Rydberg blockade on a king's graph with vacancies (18 atoms), at detuning Δ = 1

18 atoms sit on a square grid of spacing 1 (dots are empty):
  1  2  3  4  5
  6  7  8  9 10
 11 12 13  .  .
 14 15 16 17 18
A radius of 1.6 blockades 43 pairs. No such pair may be doubly excited. In units of half the Rabi frequency, H = −Σ σˣᵢ − Δk on the allowed configurations, where k counts excited atoms and Δ = 1. Bound the lowest energy E₀.

Bounds, including those on Hψ/ψ, ⟨k⟩ and the cliques' levels, are rounded outwards (lower ones down, upper ones up). Widths come from the printed bounds.

Keeping the blockade only inside the cliques {1,2,6,7}, {3,4,8,9}, {5,10}, {11,12,14,15}, {13,16,17}, {18} enlarges the space, which can only lower the energy. Each clique is then a superatom whose drive grows as √size, with lowest level −(1 + √(1 + 4×4))/2 > −2.562, −(1 + √(1 + 4×3))/2 > −2.303, −(1 + √(1 + 4×2))/2 = −2 and −(1 + √(1 + 4×1))/2 > −1.619, so E₀ ≥ −3×2.562 − 2.303 − 2 − 1.619 = −13.608.

Off-diagonal elements are ≤ 0, so E₀ ≥ min Hψ/ψ for any ψ > 0 (Barta). The N(k) configurations with k excitations leave at most F(k) atoms free to be excited. Take ψ = 0.72ᵏ. Then Hψ/ψ (last column) is lowest for an excited set that leaves the most free:
k | N | such a set | its free atoms | F | −k/0.72 − k − 0.72F ≥
0 | 1 | {} | {1…18} | 18 | −12.96
1 | 18 | {18} | {1…16} | 16 | −13.91
2 | 110 | {1,18} | {3,4,5,8…16} | 12 | −13.42
3 | 288 | {14,16,18} | {1…10} | 10 | −14.37
4 | 324 | {1,3,5,18} | {11…16} | 6 | −13.88
5 | 134 | {1,3,5,11,18} | {13,16} | 2 | −13.39
6 | 18 | {1,3,5,11,13,18} | {} | 0 | −14.34
So this ψ gives E₀ ≥ −14.37. From above, ψ = 0.8ᵏ weights the rows by N×0.64ᵏ ≈ 1, 11.5, 45.1, 75.5, 54.4, 14.4, 1.24. The unrounded weights give ⟨k⟩ ≥ 3.0775, so E₀ ≤ −(1 + 2/0.8)⟨k⟩ ≤ −10.77.

Now let ψ be any function of k. Barta gives E₀ ≥ −13.87 if every ratio r(k) = ψ(k+1)/ψ(k) has F(k)r(k) ≤ 13.87 − k − k/r(k−1). Rounding each down:
  r(0) = 13.87/18 → 0.7705
  r(1) = (13.87 − 1 − 1/0.7705)/16 → 0.7232
  r(2) = (13.87 − 2 − 2/0.7232)/12 → 0.7587
  r(3) = (13.87 − 3 − 3/0.7587)/10 → 0.6915
  r(4) = (13.87 − 4 − 4/0.6915)/6 → 0.6809
  r(5) = (13.87 − 5 − 5/0.6809)/2 → 0.7633
and finally 13.87 − 6 − 6/0.7633 ≈ 0.0094 ≥ 0. This is a tridiagonal eigenproblem with squared off-diagonals (k+1)F(k) = 18, 32, 36, 40, 30, 12. Rayleigh's upper bound replaces F(k) by its mean (k+1)N(k+1)/N(k), giving 18, 2²×110/18 ≈ 24.4, 3²×288/110 ≈ 23.6, 4²×324/288 ≈ 18.0, 5²×134/324 ≈ 10.3, 6²×18/134 ≈ 4.84.

Barta's and Rayleigh's bounds, each optimized separately, with parameters counted after symmetry and widths relative to the 5.5679 that driving provably gains below −6:
  ψ(k), from the two tridiagonal eigenvalues (6 parameters): [−13.8694, −10.8441], 54%
  a factor per excited atom (17 parameters, 0.1 s): [−12.7680, −11.5250], 22%
  × a function of k (22 parameters): [−12.4283, −11.5327], 16%
  × a factor per free atom (35 parameters, 0.3 s): [−11.7800, −11.5639], 3.9%
  × pair factors at distance 2 in the blockade graph (74 parameters, 1 s): [−11.7046, −11.5655], 2.5%
  eigenvector (all 893 configurations): [−11.5680, −11.5679]

Elsewhere ψ(k) gives [−3.97, −3.54] at Δ = −4, [−10.58, −8.23] at Δ = 0, [−17.81, −14.66] at Δ = 2 and [−120.61, −120.24] at Δ = 20. For large Δ the ends approach −6Δ − 12/Δ and −6Δ − 4.84/Δ.